Weighted clusters for the spin-1/2 Heisenberg model on a bond-depleted triangular lattice, J = (1, 0.5, 1, 0.3)

Spins 1/2 sit on an infinite triangular lattice with 1/12 of its bonds removed. Its 2D cell has four sites (A, B, C1, C2), and C1(1,0) is C1 shifted by (1,0) cells. Each cell's eleven bonds form four symmetry classes:
class 1, J₁ = 1: A–C1, A–C1(1,0), A–C2, A–C2(1,0) (making one-dimensional strands)
class 2, J₂ = 0.5: B–C1, B–C1(1,0), B–C2(0,−1), B–C2(1,−1) (making one-dimensional strands)
class 3, J₃ = 1: A–B, A–B(0,1) (making chains)
class 4, J₄ = 0.3: C1–C2 (making dimers)
H = Σ J Sᵢ·Sⱼ counts each bond once, with ħ = 1. Bound the ground-state energy per site, e.

Bounds are rounded outwards (lower ones down, upper ones up), and a tiny safety margin can shift even round values. Gaps and percentages come from the printed numbers.

Let c₁, c₂, c₃, c₄ be the means of ⟨S·S⟩ over each class. Then e = c₁ + 0.5 c₂ + 0.5 c₃ + 0.075 c₄. Adding angular momenta shows 4c₁ ≥ −3/2 on a four-arm star (A, C1, C2, C1(1,0), C2(1,0)), c₁ + c₂ + c₃ ≥ −3/4 on a triangle (A, B, C1) and 2c₁ + c₄ ≥ −3/4 on a triangle (A, C1, C2). Multiplying by 0.0875, 0.5 and 0.075 and summing gives e ≥ −0.5625.

Any state bounds e from above. These repeat a unit along the given cell vectors, perhaps with commuting or disjoint gates on top, so that interval arithmetic can evaluate them on the infinite lattice.
optimized unit | repeated by | e ≤
eight unentangled spins | (1,0) (0,2) | −0.2738
eight spins with 22 commuting gates exp(−iθSᶻSᶻ), one a bond, in local axes | (1,0) (0,2) | −0.3789
two 12-site clusters | (3,0) (1,2) | −0.3765
one 16-site cluster joined by four 4-site gates | (2,0) (0,2) | −0.4033

For Anderson's cluster bound, spread one cell's total couplings, 4 for c₁, 2 for c₂, 2 for c₃ and 0.3 for c₄, over the matching terms in a cluster, to make an operator W. Averaged over its symmetry copies, ⟨W⟩ = 4e in the ground state, so e ≥ λ/4 for its lowest eigenvalue λ. The weights can be tuned, and other terms added with weights that cancel over equivalent places, since neither changes that average. These are six of 50 clusters tried with tuned weights, each the best trade-off of bound and simplicity in its size range, except V, picked as a weaker contrast:
I, a class-3 bond with four of its eight neighbours: A, B, C1, C1(1,0), C2, C2(1,0)
II, a triangle with five of its nine neighbours: A, B, C1, C1(1,0), C2, C2(1,0), B(0,1), C2(0,−1)
III, a class-3 bond with five of its eight neighbours and four further sites: A, B, B(0,1), C1, C1(1,0), C2, C2(1,0), A(1,0), A(−1,0), B(1,0), B(−1,0)
IV, C1 with its five neighbours and seven further sites: C1, C2, B, B(−1,0), C2(0,−1), A, A(−1,0), C1(1,0), C1(−1,0), B(0,1), B(−1,1), C2(1,0), C2(−1,0)
V, B with its six neighbours and six further sites: B, A, A(0,−1), B(0,1), B(0,−1), C1, C1(1,0), C2(0,−1), C2(1,−1), C2, C1(0,−1), C2(1,0), C1(1,−1)
VI, a class-4 bond with its six neighbours and eight further sites: C1, C2, A, A(−1,0), B, B(−1,0), B(0,1), B(−1,1), C1(0,1), C2(0,−1), C1(1,0), C1(−1,0), C2(1,0), C2(−1,0), A(1,0), A(−2,0)

The table has certified lower bounds on e, with the number of free weights in brackets. The gap is from a row's best bound to the best trial state's energy, relative to that energy's magnitude, 0.4033.
cluster | sites | bonds by class | equal weights | tuned weights | added pair terms | added four-site terms | gap | seconds
I | 6 | 4+2+1+2 | −0.5530 | −0.5162 (1) | −0.5162 (2) | −0.4998 (5) | 24% | 0.1
II | 8 | 4+5+2+2 | −0.4949 | −0.4751 (9) | −0.4749 (14) | −0.4749 (86) | 18% | 0.4
III | 11 | 8+6+4+2 | −0.5307 | −0.4489 (7) | −0.4459 (13) | −0.4401 (128) | 9.1% | 7
IV | 13 | 8+10+4+3 | −0.4625 | −0.4408 (9) | −0.4401 (20) | not run | 9.1% | 2
V | 13 | 8+8+4+4 | −0.4771 | −0.4607 (3) | −0.4604 (5) | not run | 14% | 0.8
VI | 16 | 12+12+4+3 | −0.5328 | −0.4407 (5) | −0.4387 (9) | not run | 8.8% | 17
On VI, tuned weights close 71% of the gap from −0.5328 and added pair terms 1.5%. The 11 sites of III beat the 13 of V by 0.0203.

Number the sites of IV from 1 to 13. Each row's terms share its weight evenly.
for | terms | equal weight | mean in a ground state of that W | tuned weight
c₁ | 1–6, 1–7 | 1 | −0.326 | 1.32
c₁ | 2–6, 2–7 | 1 | −0.336 | 1.29
c₁ | 6–8, 7–9 | 1 | −0.386 | 0.7
c₁ | 6–12, 7–13 | 1 | −0.164 | 0.69
c₂ | 1–3, 1–4 | 0.4 | −0.265 | 0.74
c₂ | 2–10, 2–11 | 0.4 | −0.254 | 0.71
c₂ | 3–5, 4–5 | 0.4 | −0.473 | 0.04
c₂ | 3–8, 4–9 | 0.4 | −0.272 | 0.26
c₂ | 10–12, 11–13 | 0.4 | −0.631 | 0.25
c₃ | 3–6, 4–7 | 1 | 0.034 | 1.02
c₃ | 6–10, 7–11 | 1 | 0.073 | 0.98
c₄ | 1–2 | 0.1 | 0.136 | 0.24
c₄ | 8–12, 9–13 | 0.2 | −0.014 | 0.06
Equal weights let c₁ be −0.386 on 6–8 but −0.164 on the equivalent 6–12. Tuning gives these two terms the weights 0.350 and 0.345, and both means become −0.286 in a mixture of the tuned W's lowest states. For total Sᶻ = 1/2, 3/2, 5/2, 7/2, 9/2, W's lowest levels are −1.7629, −1.7629, −1.7364, −1.6538, −1.4634, and no other sector goes below the least of them. With these rounded weights, interval Cholesky factorization proves W ≥ −1.7629, so e ≥ −0.4408.

That optimum still tells apart operators that the lattice makes equivalent. Added terms equalize the set below, the best of up to four tried, using three of the eleven further free weights.
added terms | mean beforehand | weight
S·S on 1–10, 1–11 | 0.097 | −0.1
S·S on 2–3, 2–4 | 0.095 | −0.136
S·S on 3–12, 4–13 | 0.116 | 0.106
S·S on 8–10, 9–11 | 0.118 | 0.13
The 13 earlier weights are now 1.317, 1.281, 0.702, 0.7, 0.772, 0.724, 0.042, 0.238, 0.224, 1.013, 0.987, 0.143, 0.157. With this rounding, W ≥ −1.7602, so e ≥ −0.4401, a gain of 0.0007.

The best lower bound is the table's entry for VI with added pair terms, whose certificate isn't printed. So −0.4387 ≤ e ≤ −0.4033, which is 0.1295 to 0.1649 below the unentangled state's −0.2738. Diagonalizing 16 sites with periods (2,0) (0,2) gives an uncertified −0.4449, which the lower bound rules out for the infinite lattice.
uncertified mean | optimum of cluster VI | best trial state | difference × coefficient in e
c₁ | −0.2853 | −0.2963 | −0.0110
c₂ | −0.2950 | −0.1913 | 0.0519
c₃ | −0.0183 | −0.0355 | −0.0086
c₄ | 0.0438 | 0.0855 | 0.0031
The last column adds up to 0.0354, which is cluster VI's gap.

Retuning cluster IV, without added terms, at other values of J₃ gives these bounds, beside its uncertified means:
J₃ | e ≥ | c₁ | c₂ | c₃ | c₄
0.25 | −0.4925 | −0.35 | −0.36 | 0.21 | 0.20
0.5 | −0.4676 | −0.35 | −0.36 | 0.18 | 0.19
0.75 | −0.4469 | −0.34 | −0.34 | 0.14 | 0.16
1.25 | −0.4536 | −0.22 | −0.22 | −0.19 | −0.12
1.5 | −0.4861 | −0.16 | −0.13 | −0.32 | −0.25
2 | −0.5843 | −0.04 | −0.11 | −0.44 | −0.60
Used as a trial state at another J₃, the original ground state has energy e + (0.5 c₃)(J₃ − 1), which can't be below that row's bound. Since e ≤ −0.4033, J₃ = 1.5 gives c₃ ≥ (−0.4861 + 0.4033)/0.25 ≥ −0.332 and J₃ = 0.25 gives c₃ ≤ (−0.4925 + 0.4033)/(−0.375) ≤ 0.238.